A waveguide of width 3 with two bulges

x | 0 | 2 | 8 | 9 | 11 | 15 | 17 | 19 | 21 | 24 | 26 | 28
ceiling | 3 | 6 | 4 | 4 | 2 | 3 | 3 | 5 | 5 | 4 | 2 | 3
floor | 0 | 0 | 0 | 0 | 0 | 0 | 0 | 0 | 0 | 0 | 0 | 0

Two hard walls run straight between these heights, and level beyond them. Bound the eigenvalues λₙ of −∇² below the continuum.

Bounds are rounded outwards (lower ones down, upper ones up), and all levels with the potential V are rounded down. Gaps and percentages come from the printed numbers.

The continuum's edge is π²/9 = 1.096623. A cross-section of width w costs at least V = π²/w², so the lowest level of −f″ + Vf is a lower bound. Trial states f(x) times the local transverse ground state instead see W = V + (π²(a² + ab + b²)/3 + (a − b)²/4)/w², where a and b are the floor's and ceiling's slopes. So every level of −f″ + Wf is an upper bound (Born–Huang).

x | w | a, b | Ww²
0 to 2 | 3 to 6 | 0, 3/2 | 7π²/4 + 9/16 = 17.83
2 to 8 | 6 to 4 | 0, −1/3 | 28π²/27 + 1/36 = 10.26
8 to 9 | 4 | 0, 0 | π² = 9.870
9 to 11 | 4 to 2 | 0, −1 | 4π²/3 + 1/4 = 13.41
11 to 15 | 2 to 3 | 0, 1/4 | 49π²/48 + 1/64 = 10.09
15 to 17 | 3 | 0, 0 | π² = 9.870
17 to 19 | 3 to 5 | 0, 1 | 4π²/3 + 1/4 = 13.41
19 to 21 | 5 | 0, 0 | π² = 9.870
21 to 24 | 5 to 4 | 0, −1/3 | 28π²/27 + 1/36 = 10.26
24 to 26 | 4 to 2 | 0, −1 | 4π²/3 + 1/4 = 13.41
26 to 28 | 2 to 3 | 0, 1/2 | 13π²/12 + 1/16 = 10.75

At the energy edge − κ², the solution that decays on the left starts with f′/f = κ. By Sturm, a level lies lower exactly if f has a node or ends with f′/f < −κ. In unit steps, integrate with each step's least V at κ = 0.82, and with its largest W at κ = 0.72. The integration carries unrounded values.

to x | w there | least V | f′/f | largest W | f′/f
1 | 9/2 | 0.487 | 0.489 | 1.982 | 1.132
2 | 6 | 0.274 | 0.218 | 0.881 | 0.693
3 | 17/3 | 0.274 | 0.049 | 0.320 | 0.233
4 | 16/3 | 0.307 | −0.069 | 0.361 | −0.002
5 | 5 | 0.347 | −0.160 | 0.411 | −0.180
6 | 14/3 | 0.395 | −0.226 | 0.471 | −0.357
7 | 13/3 | 0.453 | −0.254 | 0.547 | −0.609
8 | 4 | 0.526 | −0.206 | 0.641 | −1.353
9 | 4 | 0.617 | −0.031 | 0.617 | node
10 | 3 | 0.617 | 0.154 | 1.490 | –
11 | 2 | 1.097 | 0.628 | 3.352 | –
12 | 9/4 | 1.950 | 1.169 | 2.523 | –
13 | 5/2 | 1.579 | 1.085 | 1.993 | –
14 | 11/4 | 1.305 | 0.960 | 1.615 | –
15 | 3 | 1.097 | 0.845 | 1.334 | –
16 | 3 | 1.097 | 0.825 | 1.097 | –
17 | 3 | 1.097 | 0.821 | 1.097 | –
18 | 4 | 0.617 | 0.566 | 1.490 | –
19 | 5 | 0.395 | 0.341 | 0.838 | –
20 | 5 | 0.395 | 0.232 | 0.395 | –
21 | 5 | 0.395 | 0.164 | 0.395 | –
22 | 14/3 | 0.395 | 0.115 | 0.471 | –
23 | 13/3 | 0.453 | 0.129 | 0.547 | –
24 | 4 | 0.526 | 0.202 | 0.641 | –
25 | 3 | 0.617 | 0.322 | 1.490 | –
26 | 2 | 1.097 | 0.692 | 3.352 | –
27 | 5/2 | 1.579 | 1.022 | 2.689 | –
28 | 3 | 1.097 | 0.856 | 1.721 | –

The first ends above −0.82 with no node, so no level is below 0.4242. The second has a node, so λ₁ ≤ 0.5783. These and finer steps give these levels, where with V only the first is a bound:

step | levels with V | with W
1 | 0.4322, 0.5237, 0.7008, 0.8361, 1.0009 | 0.5647, 0.6422, 0.9395
1/4 | 0.4580, 0.5476, 0.7433, 0.8994, 1.0595 | 0.5277, 0.6047, 0.8703, 1.0519
1/32 | 0.4667, 0.5557, 0.7576, 0.9198, 1.0768 | 0.5183, 0.5957, 0.8530, 1.0277

Cutting off a lead 1.5 widths down with a Robin wall of coefficient κ leaves a tail that costs at least its threshold minus κ². So λₙ is at least the smaller of that and the cut region's n-th level, which finite elements bound by Lehmann–Goerisch. The same functions, with tails that decay at the rate κ, give upper bounds. Binding is the edge minus the upper bound.

n | κ | lower | upper | binding/edge | gap/binding
1 | 0.7709 | 0.502094 | 0.502096 | 54.2% | 0.00034%
2 | 0.7139 | 0.586794 | 0.586796 | 46.5% | 0.00039%
3 | 0.5272 | 0.818530 | 0.818534 | 25.4% | 0.0014%
4 | 0.315 | 0.997346 | 0.997351 | 9.05% | 0.0050%

Neumann cuts at x = 0 and 28 leave level 5 at or above 1.127, so exactly four levels lie below the edge. Of the binding energies of the first four, in steps of 1/32, V gives 106%, 106%, 122% and 178%, and W gives 97%, 98%, 88% and 69%. The stepped V also has one spurious level.